Extended Bose–Hubbard model on the ruby lattice at filling 1/2

Each site of the infinite ruby lattice (the 3.4.6.4 tiling) holds any number of bosons, n = b†b. A site has 2 hexagon bonds and 2 triangle bonds.
H = −Σ_hexagon K_ij − ½ Σ_triangle K_ij + 5 Σ_hexagon n_i n_j + (5/2) Σ_triangle n_i n_j + Σ u_i, with K_ij = b_i†b_j + h.c. and u = 6n(n − 1).
Bound e, the lowest energy per site at mean density ⟨n⟩ = 1/2.

Bounds and percentage ranges are rounded outwards (lower ends down, upper ends up). Gaps and other percentages come from the printed numbers.

Anderson's bound writes H as a sum of overlapping cluster Hamiltonians h, each at least its lowest level. Single bonds need no chemical potential here. Each h conserves N = Σ n, so small N can be diagonalized (levels at or near the minimum are rounded down, to certified floors). For the tail of large N, h is bounded by a sum of one-site floors, since ±K_ij ≤ n_i + n_j, and n_i n_j ≥ 0.
A hexagon bond has h = −K₁₂ + 5n₁n₂ + (1/3)(u₁ + u₂). On |1, 1⟩, |2, 0⟩ (symmetrized) it is [5, −2; −2, 4]. For N = 0…2 the lowest levels are 0, −1.0001, 2.438. For whole n the floor is 2n² − 3n ≥ 3n − 4 on each end, so h ≥ 3N − 8, which is at least 1 from N = 3 on.
A triangle bond has 1/2 times the h of a hexagon bond.
So e ≥ −1.0001 − 0.5001 ≥ −1.501.

Trial states bound e from above. The best Gutzwiller product of one-site states that was found has n = 1 on 6 of 12 sites, and n = 0 on 6 of 12 sites. On-site energy 0, neighbours' interaction 0.417 and hopping 0 give e ≤ 0.417. Products of clusters of 2 sites, holding 1/2 of the hexagon bonds, give 0.340. Those of 3 sites, holding 2/3 of the hexagon bonds, give 0.307. Those of 4 sites, holding 2/3 of the hexagon bonds and 1/6 of the triangle bonds, give 0.312.

In the table, a cluster's bonds first have equal weights within a class, each with its share of its ends. Then each u, n, K_ij and n_i n_j gets its own weight. The chemical potential is optimized for every entry. Sectors up to the listed N (lower for a row's smaller clusters) are certified one by one, on symmetric states, which hold the lowest level by Perron–Frobenius. A star is all the bonds at one site. A double star is a bond and every bond that touches it. A star's rim is the bonds among its tips. 'With all neighbours' adds every adjacent site, and all bonds among them. An asterisk means that the tail's floor is reached, so a higher N could do better. Gaps from the reweighted bounds to 0.307 are relative to T = 0.218, the size of the hopping energy in the cluster product.
clusters | sites | N ≤ | states in the largest sector | e ≥ (equal) | e ≥ (reweighted) | gap | seconds
bonds | 2, 2 | 24 | 13 | −1.501 | −1.501 | 829% | 0.2
triangles + hexagon bonds | 3, 2 | 6 | 7 | −1.023 | −0.948 | 576% | 0.1
4-rings | 4 | 6 | 24 | −0.659 | −0.659 | 443% | 0.04
stars | 5 | 15 | 1200 | −0.249 | −0.248 | 255% | 1
stars with their rims | 5 | 15 | 1200 | −0.205 | −0.024 | 152% | 1
double stars | 8, 7 | 17 | 58773 | −0.185* | 0.008* | 137% | 28
bonds with all neighbours | 8, 7 | 17 | 173052 | −0.140* | 0.009* | 137% | 170
triangles with all neighbours | 9 | 16 | 122826 | −0.191* | −0.065* | 171% | 38

For the bonds with all neighbours, leaving the weights of n, of u or of the bonds unoptimized gives −0.029, −0.017 or −0.115. With all weights free, also making equivalent sites agree on every P(n) up to n = 4 gives 0.015. Thus 0.015 ≤ e ≤ 0.307, and the Gutzwiller bound is too high by 50% to 185% of T.

With the hopping scaled by s, using reweighted stars with their rims:
s | e ≥ | Gutzwiller e ≤ | its largest |⟨b⟩|
1/4 | 0.389 | 0.417 | 0
1/2 | 0.307 | 0.417 | 0
3/4 | 0.169 | 0.417 | 0
5/4 | −0.270 | 0.416 | 0.27
3/2 | −0.562 | 0.303 | 0.67
2 | −1.224 | −0.299 | 0.66
As e is concave in s, the true hopping energy at s = 1 is at least (−1.224 − 0.307)/1 = −1.531 and at most (0.307 − 0.389)/0.75 < −0.109.